Ground state of 21 particles with the Yukawa repulsion exp(−r)/r on a cone

21 identical classical particles lie on the cone z = 2ρ, ρ ≤ 1 (ρ is the distance from the z axis). Each of the 210 pairs adds v = exp(−r)/r, with r the straight-line distance. Enclose the lowest energy E₀ over all configurations.

Bounds, including the cost of any other n, are rounded outwards (lower ones down, upper ones up). Gaps come from the printed bounds.

The tangent in r² at r = 1.81 gives v ≥ 0.21745 − 0.038777r² (rounded outwards). All points lie in a ball of squared radius 1.5625, so Σ_pairs r² ≤ 689.0625, and E₀ ≥ 18.9. A regular 21-gon at ρ = 1 has the distances 0.298, 0.59, 0.868, 1.127, 1.36, 1.564, 1.732, 1.862, 1.95, 1.994. Unrounded, they give v = 2.490, 0.9408, 0.4839, 0.2877, 0.1886, 0.1339, 0.1021, 0.08347, 0.07298, 0.06824, so E₀ ≤ 101.9.

The best of 600 numerical descents (point group Cs), with its particles grouped by place on the meridian, and with distances and energies from the unrounded positions:
particles | ρ | z | azimuths φ (°) | nearest r | Σv within
1 | 0 | 0 | – | 0.472 | 0
1 | 0.211 | 0.423 | 150 | 0.472 | 0
2 | 0.355 | 0.711 | 31 269 | 0.572 | 0.865
5 | 0.63 to 0.68 | 1.25 to 1.36 | 45 115 184 255 330 | 0.71 to 0.77 | 4.179
12 | 1 | 2 | 0 30 61 91 120 150 180 209 239 270 300 330 | 0.51 to 0.52 | 22.828
Pairs between rows add 1.320 (1 with 2), 1.136 (1 with 3), 0.801 (1 with 4), 0.574 (1 with 5), 1.973 (2 with 3), 1.545 (2 with 4), 0.986 (2 with 5), 4.469 (3 with 4), 2.828 (3 with 5), 15.128 (4 with 5). The total, verified and rounded up, gives E₀ ≤ 58.632.

Let K(x, x′) = Σ_m K_m(s, s′) cos m(φ − φ′), s being the place on the meridian. If each K_m is a positive semidefinite form in a few functions of s, then Σ_ij K, with i = j included, is a sum of squares. Subtracting it and sharing the one-body terms among the pairs gives E₀ ≥ 210 min [v − 2K(x, x′) + W(x) + W(x′)] with W = −K(x, x)/20. With functions adapted to the trial configuration above, a semidefinite program picks K at sampled positions, and the minimum is then bounded rigorously on small cells that cover all positions. Its dual, the relaxed optimum, is a pair distribution that no configuration need have. The table gives its (uncertified) particle count and mean z in zones cut midway between the rows above. Gaps are relative to 21a|v′(a)| = 36.7, with a = 0.518 the median nearest distance.
functions for m = 0, 1, … | relaxed optimum | lower bound | gap | seconds
5 2 1 1 | 1.57 at ≈0, 0.01 at 0.37, 2.39 at 0.77, 2.11 at 1.14, 14.92 at 1.99 | 45.8 | 35% | 5.1
6 4 2 2 1 | 1.7 at ≈0, 0.16 at 0.46, 2.5 at 0.79, 2.67 at 1.22, 13.97 at 2 | 52.25 | 17% | 6.2
8 6 5 3 3 2 1 1 | 1.27 at ≈0, 0.89 at 0.53, 1.67 at 0.7, 4.65 at 1.26, 12.52 at 2 | 57.42 | 3.3% | 7.5
11 9 7 6 5 4 4 3 2 1 1 1 | 1 at ≈0, 1.07 at 0.43, 1.92 at 0.72, 4.98 at 1.3, 12.03 at 2 | 58.548 | 0.23% | 15
13 12 11 10 9 7 7 6 5 4 3 3 2 1 1 1 | 1 at ≈0, 1.01 at 0.42, 1.99 at 0.71, 5 at 1.31, 12 at 2 | 58.565 | 0.18% | 24

A harmonic costs nothing on a thin ring where its own sum vanishes. On the trial's largest row, the unrounded angles give Σ_ij cos m(φ − φ′) = 0.003, 0.003, 0.0007, 0.001, 0.004, 9×10⁻⁶, 0.01, 0.003, 0.01, 0.06, 0.39, 142.81, 0.49, 0.18 for m = 1 to 14. Most of the best kernel's gap of 0.067 is lost in passing from sampled positions to whole cells.

The number n of particles with z < 1.6875 is 9 in the trial and 9 in the best kernel's relaxed optimum. Once n is fixed, pairs with two, one or no particles there can have separate minima. For n = 9 a new kernel gives 36 × 0.278928 + 108 × 0.279018 + 66 × 0.279227 ≥ 58.604. One more kernel is made for n = 0 to 8 together and one for n = 10 to 21 together (88 s in all), and each n takes the best bound from any kernel, the earlier ones included:
n | E, at least
0 to 6 | 60.183
7 | 59.609
8 | 58.954
9 | 58.604
10 | 58.920
11 | 59.488
12 to 21 | 60.059
Every ground state thus has n = 9, and any other n costs at least 0.28 more. In all, 58.604 ≤ E₀ ≤ 58.632, a gap of 0.076% against the tangent's 108%.